⁷⁵Rb in the f7/2–p3/2–p1/2–f5/2 shell model with a surface delta force

⁷⁵Rb is modelled as 17 protons and 18 neutrons outside an inert ⁴⁰Ca core, in the finite basis of the orbits 0f7/2, 1p3/2, 1p1/2 and 0f5/2 at ε = 0, 2.1, 4 and 6.5 MeV. They interact only through the surface delta force −4πA δ(Ω₁₂), with all radial integrals set to 1 and A = 0.5 MeV. Bound the ground-state energy E, the lowest of 21,691 levels.

After allowing for any numerical error, bounds are rounded outwards (lower ones down, upper ones up). Gaps come from the printed numbers.

Some diagonal elements of the interaction V, in MeV:
p1/2–p1/2, J = 0, 1: −0.50, −0.50
p1/2–f5/2, J = 2, 3: −0.40, −1.00 (T = 0) and −0.60, 0 (T = 1)
f5/2–f5/2, J = 0…5: −1.50, −0.81, −0.34, −0.46, −0.14, −0.71
Between J = 0 pairs in f7/2, p3/2, p1/2, f5/2, V ≈ [−2.00, −1.41, −1.00, −1.73; −1.41, −1.00, −0.71, −1.22; −1.00, −0.71, −0.50, −0.87; −1.73, −1.22, −0.87, −1.50].

Average over all determinants of protons (f7/2)⁸ (p3/2)⁴ (p1/2)² (f5/2)³, neutrons (f7/2)⁸ (p3/2)⁴ (p1/2)² (f5/2)⁴. Pair counts times means of the unrounded V, isospin 0 then 1, are 36·(−0.6667) + 84·(−0.2857) for f7/2–f7/2, 32·(−0.7500) + 96·(−0.2500) for f7/2–p3/2, 16·(−0.7500) + 48·(−0.2500) for f7/2–p1/2, 28·(−0.7500) + 84·(−0.2500) for f7/2–f5/2, 10·(−0.6000) + 18·(−0.3333) for p3/2–p3/2, 8·(−0.7500) + 24·(−0.2500) for p3/2–p1/2, 14·(−0.7500) + 42·(−0.2500) for p3/2–f5/2, 3·(−0.5000) + 3·(−0.5000) for p1/2–p1/2, 7·(−0.7500) + 21·(−0.2500) for p1/2–f5/2 and 7·(−0.6429) + 14·(−0.3000) for f5/2–f5/2. With Σε = 78.3, this centroid gives E ≤ −150.89.

H is the sum over 595 pairs of V + (ε₁ + ε₂)/34, whose lowest eigenvalues, with their (J, T), are at least −4.843 (0, 1), −4.839 (1, 0), −3.227 (3, 0), −3.176 (2, 1), −3.146 (2, 0) and −3.091 (1, 0). So E ≥ 595·(−4.843) ≥ −2881.59. By Sasaki's bound one pair state holds at most (35 − 1)/2 = 17 pairs, so filling the multiplets gives E ≥ 51·(−4.843) + 51·(−4.839) + 119·(−3.227) + 255·(−3.176) + 85·(−3.146) + 34·(−3.091) ≥ −2060.18.

Minimizing ⟨H⟩ over two-body density matrices that obey necessary conditions gives a lower bound. Coupled to good angular momentum, the matrix has 195 entries, with ⟨T²⟩ ≥ 3/4. D, Q and G require ⟨O†O⟩ ≥ 0 for O = aa, a†a† and a†a, and T1 and T2 require ⟨O†O + OO†⟩ ≥ 0 for a†a†a† and a†a†a, in blocks labelled by the rank and isospin of O. Where a row's optimum clearly violates a block not yet imposed, one is named.
conditions | blocks, largest size | E ≥ | gap | violated eigenvalue | time
D | 14, 8 | −2881.10 | 47883% | G(1, 0): −31 | 60 ms
DQ | 28, 8 | −181.96 | 446% | G(1, 0): −0.70 | 0.1 s
DG | 30, 13 | −163.94 | 129% | Q(1, 0): −0.15 | 0.2 s
DQG | 44, 13 | −160.82 | 75% | T2(5/2, 1/2): −0.051 | 0.2 s
+T1 | 63, 61 | −160.82 | 75% | T2(5/2, 1/2): −0.051 | 2 s
+T2 | 84, 183 | −159.24 | 47% | – | 34 s
From above, Hartree–Fock (0.4 s) gives −154.02 and diagonalization (21,691 states, 18 s) gives −156.58. So −159.24 ≤ E ≤ −156.58 MeV, with the lower bound from the +T2 row, whose own certificate isn't printed. Gaps to that upper bound are shares of 5.69 MeV, the trial state's gain below the centroid.

In the trial state, the DQG certificate's squares make up its gap of 4.24 MeV (G 72%, Q 28%). Of its 16 G blocks, these matter most. Listed, from unrounded values, are the lowest eigenvalue at the DQ optimum, the MeV lost if the block is dropped, its squares' value in the trial state, and the main transitions in its leading square.
block | eigenvalue | loss | value | transitions
(1, 0) | −0.70 | 3.2 | 0.81 | 74% f7/2→f7/2, 13% f5/2→f5/2, 11% p3/2→p3/2
(3, 0) | −0.70 | 0.69 | 0.86 | 43% f7/2→f7/2, 20% f5/2→f5/2, 12% f5/2→f7/2
(2, 0) | −0.51 | 0.36 | 0.37 | 36% f5/2→f7/2, 20% p3/2→f7/2, 13% f7/2→p3/2
(2, 1) | −0.06 | 0.26 | 0.25 | 32% p3/2→f7/2, 16% f5/2→f7/2, 15% p1/2→p3/2
(1, 1) | −0.08 | 0.22 | 0.55 | 44% f5/2→f7/2, 24% f7/2→f7/2, 10% p1/2→p3/2
(4, 0) | −0.42 | 0.084 | 0.20 | 35% f5/2→f7/2, 32% p1/2→f7/2, 10% f5/2→p3/2

The orbits' occupations (uncertified), and the number of pairs in the fullest J = 0 isotriplet, with I the total spin:
optimum | f7/2 | p3/2 | p1/2 | f5/2 | pairs | ⟨I²⟩
DQ | 14.99 | 7.30 | 3.49 | 9.22 | 12.02 | −129.7
DQG | 15.48 | 7.43 | 3.39 | 8.69 | 3.86 | 0.1
+T1 | 15.48 | 7.43 | 3.39 | 8.69 | 3.86 | 0.1
+T2 | 15.61 | 7.52 | 3.48 | 8.40 | 3.41 | 0.5
Hartree–Fock | 15.87 | 7.68 | 3.47 | 7.99 | 2.95 | 21.9
diagonalization | 15.75 | 7.64 | 3.57 | 8.03 | 3.13 | 8.8
The +T2 optimum is still no state, as an odd number of nucleons has ⟨I²⟩ ≥ 3/4.

With ⟨H⟩ ≤ −156.58 added, the last rung proves that the lowest state has, on average, 14.61 to 16.00 nucleons in f7/2, 6.34 to 8.00 in p3/2, 2.18 to 4.00 in p1/2 and 7.14 to 10.12 in f5/2.